The best order of 8 unequal ions on a ring

8 classical particles move on a circle of radius 1: 1 of kind A (charge q = 1), 5 of kind B (charge q = 2), 1 of kind C (charge q = 3) and 1 of kind D (charge q = 6). A pair at chord distance r adds qq′/r. Find the order in the ground state, and enclose its energy E₀.

Bounds, including the cost of other orders, are rounded outwards (lower ones down, upper ones up), and the closest rival's energy down and its slack up. Percentages come from the printed bounds.

Clusters first. Each pair is best off diametrically opposite, which gives AB 5 × 1, AC 1 × 1.5, AD 1 × 3, BB 10 × 2, BC 5 × 3, BD 5 × 6, CD 1 × 9. So E₀ ≥ 83.5. The sum of a triple's three such pair energies has the minimum (certified as below) ABB 4.569 (×10), ABC 6.228 (×5), ABD 11.073 (×5), ACD 14.895 (×1), BBB 6.928 (×10), BBC 9.206 (×10), BBD 15.816 (×10), BCD 20.409 (×5). Each pair lies in 6 triples, and dividing the total by 6 gives E₀ ≥ 94.77. The 70 clusters of 4, divided by 15, give 103.74. The 56 clusters of 5, divided by 20, give 111.27.

In a fixed cyclic order a pair's angle θ stays between 0 and 2π, and with r = 2 sin(θ/2) its energy has a second derivative of at least (1/8)qq′. Under shifts δ with Σqδ = 0, the pairs' Taylor terms ½ × (1/8)qq′(δ − δ′)² add up to (5/4)Σqδ², as Σq = 20. So trial angles with net torques G (per radian) bound their whole order by E ≥ E_trial − Σ (1/5)G²/q. Take ABBCBBBD at 0, 33.3, 73.3, 119.4, 165.4, 205.5, 246.2, 308 degrees. For each later particle, a row gives the distance, the pair energy and the torque on that particle, each calculated from the angles.
A₁ | 0.573, 3.490102, 5.8351 | 1.194, 1.675252, 1.1258 | 1.727, 1.737327, 0.5076 | 1.984, 1.008172, 0.0646 | 1.951, 1.025281, −0.116 | 1.675, 1.193718, −0.3891 | 0.877, 6.843516, −7.0156
B₂ | 0.684, 5.847609, 8.0331 | 1.365, 4.394727, 2.3523 | 1.828, 2.188423, 0.486 | 1.995, 2.004642, 0.0683 | 1.918, 2.08536, −0.3079 | 1.355, 8.855852, −4.8069
B₃ | 0.783, 7.662165, 9.0036 | 1.44, 2.777987, 1.339 | 1.829, 2.187576, 0.4847 | 1.996, 2.003845, 0.0622 | 1.776, 6.755109, −1.747
C₄ | 0.781, 7.677914, 9.044 | 1.365, 4.394727, 2.3523 | 1.788, 3.355126, 0.8401 | 1.994, 9.025405, −0.3393
B₅ | 0.686, 5.833624, 7.9922 | 1.296, 3.085849, 1.8129 | 1.894, 6.334391, 1.072
B₆ | 0.696, 5.751192, 7.7529 | 1.56, 7.693447, 3.0873
B₇ | 1.027, 11.683579, 9.7609
particle | G | slack
A₁ | −0.0124 | 3.1×10⁻⁵
B₂ | 0.0102 | 1.0×10⁻⁵
B₃ | 0.0164 | 2.7×10⁻⁵
C₄ | −0.0336 | 7.5×10⁻⁵
B₅ | 0.0565 | 0.00032
B₆ | −0.0587 | 0.00034
B₇ | 0.0102 | 1.0×10⁻⁵
D₈ | 0.0114 | 4.3×10⁻⁶
The rows' pair energies sum to 16.973368 + 25.376613 + 21.386682 + 24.453172 + 15.253864 + 13.444639 + 11.683579. The minimum for ABBCBBBD is therefore in [128.57109, 128.57192].

trial for ABBCBBBD | lower | upper | gap/E₀
equal spacing | 104 | 131 | 21%
equilibrium rounded to 5° | 127.90 | 128.65 | 0.58%
equilibrium rounded to 1° | 128.562 | 128.574 | 0.0093%
equilibrium rounded to 0.1° | 128.57109 | 128.57192 | 0.00065%
Measured from the final upper bound, the cluster bounds leave 35%, 26%, 19% and 13%.

The closest rival, ABBBCBBD, taken at 0, 33.2, 72.9, 112.7, 158.7, 205.1, 246.1, 308.1, has the torques −0.008, 0.034, 0.035, −0.036, −0.004, −0.032, 0.048, −0.036, so it can't go below its energy less its slack, 128.58070 − 0.00076 = 128.57994. Certifying all 21 orders (up to rotation and reflection) at their equilibria, in interval arithmetic, took 0.03 s. The table has the lowest 14 and the highest two.
rank | order | spacings, each to the nearest degree | E, at least
1 | ABBCBBBD | 33, 40, 46, 46, 40, 41, 62, 52 | 128.571864
2 | ABBBCBBD | 33, 40, 40, 46, 46, 41, 62, 52 | 128.58064
3 | ABCBBBBD | 34, 46, 46, 40, 40, 41, 62, 52 | 128.5826
4 | ACBBBBBD | 40, 46, 40, 39, 40, 41, 62, 53 | 128.6100
5 | ABBBBCBD | 33, 40, 39, 40, 46, 48, 62, 52 | 128.6193
6 | ABDBBBBC | 33, 62, 62, 41, 40, 40, 46, 38 | 128.6669
7 | ABBDBBBC | 32, 40, 62, 62, 41, 40, 46, 37 | 128.677
8 | ABCBBBDB | 32, 46, 46, 40, 41, 62, 61, 32 | 128.691
9 | ABBBDBBC | 32, 39, 41, 62, 62, 41, 46, 37 | 128.692
10 | ABBCBBDB | 32, 39, 46, 46, 41, 62, 61, 32 | 128.706
11 | ABBBBDBC | 32, 39, 40, 41, 62, 62, 47, 37 | 128.727
12 | ABBDBBCB | 32, 40, 62, 62, 41, 46, 46, 32 | 128.727
13 | ABBBCBDB | 32, 39, 40, 46, 48, 62, 61, 32 | 128.747
14 | ABBBBBCD | 33, 40, 39, 39, 40, 47, 70, 52 | 128.753
20 | ABBBCDBB | 31, 39, 40, 47, 70, 62, 40, 31 | 128.912
21 | ABBBDCBB | 31, 39, 40, 62, 70, 47, 39, 31 | 128.918
The first equilibrium's energy is at most 128.571865. So 128.571864 ≤ E₀ ≤ 128.571865, and the ground state is ABBCBBBD. Any inequivalent order costs at least 0.0087 more, about 0.0068% of E₀.